A spin glass with local fields on the diamond lattice, repeating every 24 sites

The infinite diamond lattice has sites (0,0,0), (1,1,1), repeated with periods (2,2,0), (2,0,2) and (0,2,2), with metric R² = x² + y² + z². Spins σ = ±1 have H = −Σ J σσ′ − Σ η σ, with bonds on the pairs at R² = 3. The couplings have periods (6,6,0), (4,0,4) and (0,4,4). A cell's sites are a (0,0,0), b (2,2,0), c (4,4,0), d (1,1,1), e (3,3,1), f (5,5,1), g (2,0,2), h (0,2,2), i (4,2,2), j (2,4,2), k (6,4,2), l (4,6,2), m (3,1,3), n (1,3,3), o (5,3,3), p (3,5,3), q (7,5,3), r (5,7,3), s (2,2,4), t (4,4,4), u (6,6,4), v (3,3,5), w (5,5,5), x (7,7,5). Two letters name a bond, which may cross into the next cell. Unless listed, J = 1 and η = 0.

Sample 1: J = −1 on am; η = −1 on a; η = −2 on j; η = 2 on s, w.
Sample 2: J = −1 on ad, am, an, be, cq, cr, ej, fk, gm, im, lp, ot, ru; η = −1 on b, u; η = 1 on i, o, q; η = −2 on f, s, x; η = 2 on e, h, n.
Sample 3: J = −1 on cf, dg, hr, ot, pt; η = 1 on l, m, n, p, t, x; η = −2 on c; η = 2 on b, f, o.
Sample 4: J = −1 on dg, fl, gm, gq, jp, ot, qu, sv; η = 1 on a, d, f, h, w; η = −2 on e, i, p, r, u.

Bound each sample's ground-state energy per cell, E₀, over all configurations of the infinite lattice.

Per cell, E = −S + 2W, where S is the sum of the strengths |J| and |η|, and W is that sum over the broken (positive) terms. A loop with a negative product of J, or a path [a…b] with a negative product of J and its two end fields, must break one of these terms. If such loops and paths are weighted so that those through each term add to at most its strength, their total weight is at most W. Those tried here repeat no letter, paths have at most 6 terms, and loops must close in the infinite lattice.

Sample 1 has S = 55. Its shortest candidate has 3 terms ([jw]), and the best weights give W ≥ 1. Breaking jw in every cell would pay for it, but gives [ans] no break. Allowing up to 4, 5, 6 terms (3, 6, 29 candidates) gives 2, 3, 4.
The certificate puts weight 1 on [jw], [ans], [jeiw], adboim. So E₀ ≥ −55 + 2·4 = −47.
Setting σ = +1 on the whole cell breaks am, a, j (a single letter is a field), so W = 4 and E₀ = −47. The shortest loops and paths proved 25% of W.

Sample 2 has S = 65. Its shortest candidates have 3 terms ([bo], [ns], [qu]), and the best weights give W ≥ 3. Breaking bo, ns, qu in every cell would pay for these, but gives [bdh] no break. Allowing up to 4, 5, 6 terms (17, 73, 221 candidates) gives 8, 17/2, 12.
The certificate puts weight 1 on [ns], [ejn], [ecf]; 1/2 on [qu], [boi], [fkx], [okx], [fams], [hvto], [hrlx], adhrlf, adboim, beiwtp, bdgmie, fkotpl, gmsxuq, jplxuw, [bpjwi], [hdgvs], [hvtwu], [qgvsx]. So E₀ ≥ −65 + 2·12 = −41.
Setting σ = −1 only on a, c, f, l, m, s, u, x breaks am, be, ce, ej, kx, lr, ns, ot, qu, sv, uw, b, so W = 12 and E₀ = −41. The shortest loops and paths proved 25% of W. A ground state can break terms with spare strength only at zero density, and here these are an, cq, cr, hn, kq, ru.

Sample 3 has S = 62. Its shortest candidates have 3 terms ([ot], [pt]), and the best weights give W ≥ 1. Breaking t in every cell would pay for these, but gives [bec] no break. Allowing up to 4, 5, 6 terms (7, 34, 121 candidates) gives 3, 6, 7.
The certificate puts weight 1 on [ot], [becf], [bdgm], [crux], [cqkf], [lrhn], [oiwtp]. So E₀ ≥ −62 + 2·7 = −48.
Setting σ = +1 on the whole cell breaks cf, dg, hr, ot, pt, c, so W = 7 and E₀ = −48. The shortest loops and paths proved 14% of W.

Sample 4 has S = 63. Its shortest candidates have 3 terms ([hr], [iw], [uw]), and the best weights give W ≥ 2. Breaking hr, w in every cell would pay for these, but gives [ami] no break. Allowing up to 4, 5, 6, 8, 10 terms (15, 48, 174, 202, 436 candidates) gives 6, 15/2, 76/7, 329/30, 11.
The certificate puts weight 1/2 on [hr], [iw], [uw], [dbp], [ejp], [fcr], [ecqu], adhvsm, adhrlf, bejwto, bdgvtp, gmiwtv, jplxuw, [ansmi], [afkoi], [dgqcr], [ebotp], [ecflp], [fkxlr], [hnsxu], [iokqu], amgqkxsvhn. So E₀ ≥ −63 + 2·11 = −41.
Setting σ = +1 only on g breaks fl, gv, jp, ot, qu, sv, a, d, f, h, w, so W = 11 and E₀ = −41. The shortest loops and paths proved 18% of W. Strength is spare on ei, jn, ru.

All this took 2 s.